SU(2) electrons at fillings 1/3, 3/5 and 11/10 of the lowest Landau level, with bare Coulomb repulsion

Electrons with two degenerate flavours on the infinite plane are confined to the lowest Landau level, with ν particles per flux quantum. Lengths are in magnetic lengths ℓ, and energies in e²/ℓ. The pair potential is v(r) = 1/r, with transform v̂(k) = 2π/k. We bound ε, the least interaction energy per particle less the uniform mean field, over all flavour states, in this projected model.

Bounds are rounded outwards: lower ones and their terms down, and upper ones (the trial states' energies) up. Gaps and percentages come from the printed numbers.

The guiding centres Rⱼ have a structure factor s = ⟨|Σⱼ exp(ik·Rⱼ)|²⟩/N ≥ 0, averaged over angles and without the mean density's peak. Write x = k² and [f] = ∫s f exp(−x/2) dx. A particle has on average aₘ = 2ν − 2(−1)ᵐ + [Lₘ] ≥ 0 partners of relative angular momentum m, with Laguerre's Lₘ(x). Swapping a pair's flavours gives −(−1)ᵐ, so the SU(2) generators' structure factor, also nonnegative, has moments [Lₘ]′ = 3 − (3/2)aₘ for even m and −3 + (1/2)aₘ for odd m. Pairs of holes can't be negative in number either, so aₘ ≥ 12 − 12/ν for odd m and 4 − 4/ν for even m. With U = 1/(2√x), ε = ε₀ + [U]/2, where ε₀ = −½∫U exp(−x/2) dx = −0.62666, rounded down. Since s ≥ 0, any W ≤ U has [W] ≤ [U], and any Y ≥ 0 has [Y] ≥ 0. A certificate is a W whose moment the constraints bound from below. Interval arithmetic proves each inequality for all x > 0.

ν = 1/3.
W = 0.38L₀ + 0.05L₁ = 0.43 − 0.05x ≤ U

x | 0.5 | 1 | 2 | 3 | 4 | 7 | 10 | 15
U | 0.7071 | 0.5000 | 0.3536 | 0.2887 | 0.2500 | 0.1890 | 0.1581 | 0.1291
W | 0.4050 | 0.3800 | 0.3300 | 0.2800 | 0.2300 | 0.0800 | −0.0700 | −0.3200

So [W] = 0.66 − 0.86ν + 0.38a₀ + 0.05a₁, and ε ≥ −0.62666 + 0.18666 = −0.44000.

ν = 3/5.
W = 0.314L₀ + 0.023L₁ = 0.337 − 0.023x ≤ U

x | 0.5 | 1 | 2 | 5 | 7 | 10 | 15
U | 0.7071 | 0.5000 | 0.3536 | 0.2236 | 0.1890 | 0.1581 | 0.1291
W | 0.3255 | 0.3140 | 0.2910 | 0.2220 | 0.1760 | 0.1070 | −0.0080

So [W] = 0.582 − 0.674ν + 0.314a₀ + 0.023a₁, and ε ≥ −0.6267 + 0.0888 = −0.5379.

ν = 11/10.
W = 0.2006L₀ − 0.00025L₁ − 0.00165L₂ + 0.00005L₃ = 0.19875 + 0.0034x − 0.0015x²/2 − 0.00005x³/6 ≤ U
Y = 0.0008L₀ − 0.0005L₁ + 0.0011L₂ − 0.0001L₃ = 0.0013 − 0.0014x + 0.0008x²/2 + 0.0001x³/6 ≥ 0

x | 0.5 | 1 | 1.6 | 4 | 8.5 | 15
U | 0.7071 | 0.5000 | 0.3953 | 0.2500 | 0.1715 | 0.1291
W | 0.2003 | 0.2014 | 0.2022 | 0.1998 | 0.1683 | 0.0529
Y | 0.0007 | 0.0003 | 0.0002 | 0.0032 | 0.0285 | 0.1266

So [W] − [Y]′ ≥ 0.02704 + 0.2018(a₀ − 4/11) + 0.0001(a₃ − 12/11), and ε ≥ −0.62666 + 0.01352 = −0.61314.

Upper bounds come from Hartree–Fock states with full flavours and one partly filled. Uniform occupation f of a flavour gives its particles fε₀.

State | ν = 1/3 | ν = 3/5 | ν = 11/10
uniform occupation | −0.2088 | −0.375 | −0.5753
stripes | −0.3609 (period 4.3) | −0.470 (period 4.2) | −0.5882 (period 6.8)
triangular Wigner crystal | −0.3884 | −0.483 (of holes) | −0.5913
triangular crystal of 2-particle bubbles | −0.3523 | −0.469 (of holes) | −0.5804

Optimized lower bounds follow, first from the pair constraints up to a given m, and last with one group of them left out.

Constraints | ν = 1/3 | ν = 3/5 | ν = 11/10 | Time
s ≥ 0 alone | −0.6267 | −0.627 | −0.6267 | –
m ≤ 1 | −0.4343 | −0.538 | −0.6176 | 0.04 s
m ≤ 3 | −0.4242 | −0.538 | −0.6127 | 0.08 s
m ≤ 5 | −0.4242 | −0.537 | −0.6125 | 0.08 s
m ≤ 7 | −0.4242 | −0.537 | −0.6123 | 0.09 s
m ≤ 11 | −0.4239 | −0.537 | −0.6120 | 0.1 s
m ≤ 15 | −0.4238 | −0.537 | −0.6120 | 0.2 s
m ≤ 19 | −0.4238 | −0.537 | −0.6120 | 0.2 s
m ≤ 19 without aₘ ≥ 0 | −0.6267 | −0.627 | −0.6120 | –
m ≤ 19 without the flavour channel | −0.4238 | −0.537 | −0.6125 | –
m ≤ 19 without hole pairs | – | – | −0.6267 | –

With gaps relative to the best trial energy:
At ν = 1/3, −0.4238 ≤ ε ≤ −0.3884 (9.1%); at maximal polarization, the pair constraints of the one partly filled flavour give ε ≥ −0.4228.
At ν = 3/5, −0.537 ≤ ε ≤ −0.483 (11%); at maximal polarization, the pair constraints of the one partly filled flavour give ε ≥ −0.513.
At ν = 11/10, −0.6120 ≤ ε ≤ −0.5913 (3.5%); at maximal polarization, the pair constraints of the one partly filled flavour give ε ≥ −0.5918.

The first amplitudes at the relaxations' optima are uncertified, and 0 means under 0.0005.

m | 0 | 1 | 2 | 3 | 4 | 5 | 6 | 7
pseudopotential Vₘ | 0.886 | 0.443 | 0.332 | 0.277 | 0.242 | 0.218 | 0.200 | 0.186
ν = 1/3: aₘ with pair constraints | 0 | 0 | 0 | 0 | 0.49 | 5.36 | 0.12 | 0
in the best trial state | 0 | 0.28 | 0 | 1.40 | 0 | 2.08 | 0 | 1.52
ν = 3/5: aₘ with pair constraints | 0 | 0 | 2.41 | 3.67 | 0 | 0 | 0 | 0
in the best trial state | 0 | 1.72 | 0 | 2.67 | 0 | 2.74 | 0 | 2.19
ν = 11/10: aₘ with pair constraints | 0.36 | 3.08 | 2.98 | 1.47 | 0.87 | 3.61 | 1.00 | 5.59